Bounds without integrals for a hindered plane rotor

(a) A plane rotor has H = −d²/dθ² + V with V = (1/2) cos 2θ − (1/2) cos 4θ, on 2π-periodic functions and in units of its rotational constant. E₀ is its lowest energy. Enclose E₀ between the extremes of local energies.
(b) As in (a), with V = cos 2θ − (1/2) cos 4θ.
(c) As in (a), with V = 4 cos 2θ − (1/2) cos 4θ.

Bounds are rounded outwards (lower ones down, upper ones up). Gaps and percentages come from the rounded numbers as printed.

(a) The ground state has no node, so work among states even in θ. With c = cos θ ∈ [−1, 1], V = −4c⁴ + 5c² − 1.

The positive function φ = exp(−∫W dθ) has the local energy U = Hφ/φ = V + W′ − W². Barta's inequality gives E₀ ≥ inf U. If φ has finite energy, its energy is an average of U, so E₀ ≤ sup U too.

With W = ac sin θ, U = (a² − 4)c⁴ + (−a² + 2a + 5)c² − a − 1, and inf U is largest near a = −0.500. For W = −(c/2) sin θ,
  W′ = 1/2 − c² and W² = c²/4 − c⁴/4
  U = −15c⁴/4 + 15c²/4 − 1/2
  U + 1/2 = 15c²/4 − 15c⁴/4 = (15/4)c²(1 − c²) ≥ 0
so E₀ ≥ −1/2 = −0.5.

The same form can make sup U small instead. For W = −c sin θ,
  W′ = 1 − 2c² and W² = c² − c⁴
  U = 2c² − 3c⁴
  1/3 − U = 3c⁴ − 2c² + 1/3 = 3(c² − 1/3)² ≥ 0
so E₀ ≤ 1/3 < 0.334. Here φ is smooth and bounded.

With W = (bc³ + ac) sin θ, U = b²c⁸ + (2ab − b²)c⁶ + (a² − 2ab + 4b − 4)c⁴ + (−a² + 2a − 3b + 5)c² − a − 1, and inf U is largest near a = −0.979 and b = 0.906. For W = (9c³/10 − 39c/40) sin θ,
  W′ = 18c⁴/5 − 93c²/20 + 39/40 and W² = −81c⁸/100 + 513c⁶/200 − 4329c⁴/1600 + 1521c²/1600
  U = 81c⁸/100 − 513c⁶/200 + 3689c⁴/1600 − 961c²/1600 − 1/40
  U + 3/40 = (1 − c²)[(c² − 1/6)²(27777/19840 − 81c²/100) + (8427/99200)(c² − 115/318)²] ≥ 0
so E₀ ≥ −3/40 = −0.075.

The same form can make sup U small instead. For W = (23c³/25 − 49c/50) sin θ,
  W′ = 92c⁴/25 − 118c²/25 + 49/50 and W² = −529c⁸/625 + 1656c⁶/625 − 6909c⁴/2500 + 2401c²/2500
  U = 529c⁸/625 − 1656c⁶/625 + 6109c⁴/2500 − 1701c²/2500 − 1/50
  −U = c²(c² − 7/10)²(4577/3125 − 529c²/625) + (338/15625)(c² − 56/65)² + 3081/781250 ≥ 0
so E₀ ≤ 0. Here φ is smooth and bounded.

So −0.075 ≤ E₀ ≤ 0.000, a gap of 7.8% of the zero-point energy (0.958). Numerically (uncertified) E₀ ≈ −0.0419. On the same scale the lower bounds −0.500 and −0.075 miss it by 48% and 3.5%, and the upper bounds 0.334 and 0.000 by 39% and 4.4%.

(b) With c = cos θ ∈ [−1, 1], V = −4c⁴ + 6c² − 3/2.

With W = ac sin θ, U = (a² − 4)c⁴ + (−a² + 2a + 6)c² − a − 3/2, and inf U is largest near a = −1.00. For W = −c sin θ,
  W′ = 1 − 2c² and W² = c² − c⁴
  U = −3c⁴ + 3c² − 1/2
  U + 1/2 = 3c² − 3c⁴ = 3c²(1 − c²) ≥ 0
so E₀ ≥ −1/2 = −0.5.

The same form can make sup U small instead. For W = −(3c/2) sin θ,
  W′ = 3/2 − 3c² and W² = 9c²/4 − 9c⁴/4
  U = 3c²/4 − 7c⁴/4
  1/12 − U = 7c⁴/4 − 3c²/4 + 1/12 = (7/4)(c² − 3/14)² + 1/336 ≥ 0
so E₀ ≤ 1/12 < 0.084. Here φ is smooth and bounded.

With W = (bc³ + ac) sin θ, U = b²c⁸ + (2ab − b²)c⁶ + (a² − 2ab + 4b − 4)c⁴ + (−a² + 2a − 3b + 6)c² − a − 3/2, and inf U is largest near a = −1.36 and b = 0.679. For W = (2c³/3 − 4c/3) sin θ,
  W′ = 8c⁴/3 − 14c²/3 + 4/3 and W² = −4c⁸/9 + 20c⁶/9 − 32c⁴/9 + 16c²/9
  U = 4c⁸/9 − 20c⁶/9 + 20c⁴/9 − 4c²/9 − 1/6
  U + 1/5 = 4c⁸/9 − 20c⁶/9 + 20c⁴/9 − 4c²/9 + 1/30 = (c² − 1/8)²[(1 − c²)(5/3 − 4c²/9) + 1/48] + c²/96 + 107/15360 ≥ 0
so E₀ ≥ −1/5 = −0.2.

The same form can make sup U small instead. For W = (13c³/20 − 7c/5) sin θ,
  W′ = 13c⁴/5 − 19c²/4 + 7/5 and W² = −169c⁸/400 + 897c⁶/400 − 189c⁴/50 + 49c²/25
  U = 169c⁸/400 − 897c⁶/400 + 119c⁴/50 − 71c²/100 − 1/10
  −83/900 − U = (c² − 2/3)²[c²(403/240 − 169c²/400) + 7/900] + (7/180)(c² − 1/3)² ≥ 0
so E₀ ≤ −83/900 < −0.092. Here φ is smooth and bounded.

So −0.200 ≤ E₀ ≤ −0.092, a gap of 7.9% of the zero-point energy (1.36). Numerically (uncertified) E₀ ≈ −0.1409. On the same scale the lower bounds −0.500 and −0.200 miss it by 26% and 4.3%, and the upper bounds 0.084 and −0.092 by 17% and 3.6%.

(c) With c = cos θ ∈ [−1, 1], V = −4c⁴ + 12c² − 9/2.

With W = ac sin θ, U = (a² − 4)c⁴ + (−a² + 2a + 12)c² − a − 9/2, and inf U is largest near a = −2.75. For W = −(8c/3) sin θ,
  W′ = 8/3 − 16c²/3 and W² = 64c²/9 − 64c⁴/9
  U = 28c⁴/9 − 4c²/9 − 11/6
  U + 50/27 = 28c⁴/9 − 4c²/9 + 1/54 = (8/3)(c² − 1/12)² + 4c⁴/9 ≥ 0
so E₀ ≥ −50/27 > −1.86.

The same form can make sup U small instead. For W = −4c sin θ,
  W′ = 4 − 8c² and W² = 16c² − 16c⁴
  U = 12c⁴ − 12c² − 1/2
  −1/2 − U = 12c² − 12c⁴ = 12c²(1 − c²) ≥ 0
so E₀ ≤ −1/2 = −0.5. Here φ is smooth and bounded.

With W = (bc³ + ac) sin θ, U = b²c⁸ + (2ab − b²)c⁶ + (a² − 2ab + 4b − 4)c⁴ + (−a² + 2a − 3b + 12)c² − a − 9/2, and inf U is largest near a = −2.82 and b = −0.709. For W = (−3c³/4 − 45c/16) sin θ,
  W′ = −3c⁴ − 27c²/8 + 45/16 and W² = −9c⁸/16 − 117c⁶/32 − 945c⁴/256 + 2025c²/256
  U = 9c⁸/16 + 117c⁶/32 − 847c⁴/256 + 183c²/256 − 27/16
  U + 17/10 = (c² − 5/12)²(9c⁴/16 + 33c²/8 + 1/32) + 19c²/768 + 163/23040 ≥ 0
so E₀ ≥ −17/10 = −1.7.

The same form can make sup U small instead. For W = (−2c³ − 3c) sin θ,
  W′ = 3 − 8c⁴ and W² = −4c⁸ − 8c⁶ + 3c⁴ + 9c²
  U = 4c⁸ + 8c⁶ − 15c⁴ + 3c² − 3/2
  −13/10 − U = −4c⁸ − 8c⁶ + 15c⁴ − 3c² + 1/5 = (c² − 1/10)²[(1 − c²)(4c² + 64/5) + 28/325] + (128/325)(c² − 17/40)² ≥ 0
so E₀ ≤ −13/10 = −1.3. Here φ is smooth and bounded.

So −1.70 ≤ E₀ ≤ −1.30, a gap of 14% of the zero-point energy (2.89). Numerically (uncertified) E₀ ≈ −1.612. On the same scale the lower bounds −1.86 and −1.70 miss it by 8.6% and 3.0%, and the upper bounds −0.50 and −1.30 by 38% and 11%.